A sum of squares for an Ising–XXZ model on a triangle with three tails

Each site has a spin ½ with Pauli matrices X, Y, Z, and a string is a product of these. Enclose the lowest eigenvalue E₀ of
  (a) H = −Z₁Z₂ − Z₁Z₃ − 4Z₁Z₄ − Z₂Z₃ − 4Z₂Z₅ − 4Z₃Z₆ + 3X₁X₂ + 3Y₁Y₂ + X₃X₆ + Y₃Y₆
  (b) H = Z₁Z₂ + Z₁Z₃ + Z₁Z₄ + Z₂Z₃ + Z₂Z₅ + Z₃Z₆ + X₂X₅ + Y₂Y₅ + X₃X₆ + Y₃Y₆

Bounds are rounded outwards (lower ones down, upper ones up). Percentages come from the rounded numbers as printed.

(a) Giving each term its own lowest eigenvalue, E₀ ≥ −23. The aim is to write the energy as a constant plus squares A†A, whose means cannot be negative. H is unchanged by the site permutation (1 2)(4 5). Average the ground state over the group that this generates, and write ≃ between operators that then have equal means. Then H ≃ −Z₁Z₂ − 2Z₁Z₃ − 8Z₁Z₄ − 4Z₃Z₆ + 3X₁X₂ + 3Y₁Y₂ + X₃X₆ + Y₃Y₆. In A†A, two strings with real coefficients leave a cross term only if they commute, and a relative factor i reverses that. Take
  A₁ = 6 − Z₂Z₃ − 5Z₂Z₅ + 2X₁X₂ + 2Y₁Y₂
    A₁² = 70 − 12Z₂Z₃ − 60Z₂Z₅ + 24X₁X₂ + 24Y₁Y₂ + 10Z₃Z₅ − 8Z₁Z₂ ≃ 70 − 12Z₁Z₃ − 60Z₁Z₄ + 24X₁X₂ + 24Y₁Y₂ + 10Z₃Z₄ − 8Z₁Z₂
  A₂ = Z₃ − Z₆ + iY₃X₆ − iX₃Y₆
    A₂†A₂ = 4 − 4Z₃Z₆ + 4X₃X₆ + 4Y₃Y₆
Let W = A₁² + 2A₂†A₂, and compare it with the energy term by term:
operator | coefficient in W | in 8H
Z₁Z₂ | −8 | −8
Z₁Z₃ | −12 | −16
Z₁Z₄ | −60 | −64
Z₃Z₆ | 2·(−4) = −8 | −32
X₁X₂ | 24 | 24
Y₁Y₂ | 24 | 24
X₃X₆ | 2·4 = 8 | 8
Y₃Y₆ | 2·4 = 8 | 8
Z₃Z₄ | 10 | 0
1 | 70 + 2·4 = 78 | 0
So 8H ≃ W − 78 − 4Z₁Z₃ − 4Z₁Z₄ − 24Z₃Z₆ − 10Z₃Z₄. As ⟨W⟩ ≥ 0 and no string's mean exceeds 1 in size, E₀ ≥ (−78 − 4 − 4 − 24 − 10)/8 = −15.

For an upper bound, take the uniform mixture with Z₁Z₂ = Z₁Z₃ = Z₁Z₄ = Z₂Z₅ = Z₃Z₆ = 1. Only products of the fixed strings have nonzero means, so ⟨Z₂Z₃⟩ = 1, ⟨X₁X₂⟩ = ⟨Y₁Y₂⟩ = ⟨X₃X₆⟩ = ⟨Y₃Y₆⟩ = 0. This gives ⟨H⟩ = −1 − 1 − 4 − 1 − 4 − 4 = −15. The bounds meet, so E₀ = −15.

(b) Term by term, E₀ ≥ −10. H is unchanged by the site permutation (2 3)(5 6). Average the ground state over the group that this generates, and write ≃ between operators that then have equal means. Then H ≃ 2Z₁Z₂ + Z₁Z₄ + Z₂Z₃ + 2Z₂Z₅ + 2X₂X₅ + 2Y₂Y₅. Take
  A₁ = 6 + 3Z₁Z₃ + 2Z₂Z₃ + 4X₃X₆ + 2Y₃Y₆
    A₁² = 69 + 36Z₁Z₃ + 24Z₂Z₃ + 48X₃X₆ + 24Y₃Y₆ + 12Z₁Z₂ − 16Z₃Z₆ ≃ 69 + 48Z₁Z₂ + 24Z₂Z₃ + 48X₂X₅ + 24Y₂Y₅ − 16Z₂Z₅
Let W = A₁²:
operator | in W | in 24H
Z₁Z₂ | 48 | 48
Z₁Z₄ | 0 | 24
Z₂Z₃ | 24 | 24
Z₂Z₅ | −16 | 48
X₂X₅ | 48 | 48
Y₂Y₅ | 24 | 48
1 | 69 | 0
So 24H ≃ W − 69 + 24Z₁Z₄ + 64Z₂Z₅ + 24Y₂Y₅. Thus E₀ ≥ (−69 − 24 − 64 − 24)/24 = −181/24 ≥ −7.5417.

For an upper bound, start from the uniform mixture with Z₁Z₄ = X₂X₅ = Z₂Z₅ = X₃X₆ = Z₃Z₆ = −1. With c = cos θ and s = sin θ, U = exp(iθG/2) has U†PU = cP + i·sPG if P anticommutes with G. Apply U in turn for
  G = Z₁Y₃X₆, c₁ = 15/17, s₁ = 8/17
  G = Z₂Y₃X₆, c₂ = 40/41, s₂ = 9/41
  G = Z₁Y₂X₅, c₃ = 40/41, s₃ = 9/41
Only products of the fixed strings have nonzero means in the starting state, so ⟨Z₁Z₂⟩ = −c₂s₃ = −360/1681, ⟨Z₁Z₃⟩ = −s₁c₂ = −320/697, ⟨Z₁Z₄⟩ = ⟨Z₂Z₅⟩ = ⟨Z₃Z₆⟩ = −1, ⟨Z₂Z₃⟩ = −c₁s₂c₃ + s₁s₃ = −144/1681, ⟨X₂X₅⟩ = ⟨Y₂Y₅⟩ = −c₂c₃ = −1600/1681, ⟨X₃X₆⟩ = ⟨Y₃Y₆⟩ = −c₁c₂ = −600/697. This gives ⟨H⟩ = −360/1681 − 320/697 − 1 − 144/1681 − 1 − 1 − 1600/1681 − 1600/1681 − 600/697 − 600/697 ≤ −7.3842.

Hence −7.5417 ≤ E₀ ≤ −7.3842, a gap of 2.1% of the trial energy's depth below the spectrum's mean (at 0). Numerically (uncertified) E₀ ≈ −7.4186, so the lower bound has 78% of the slack.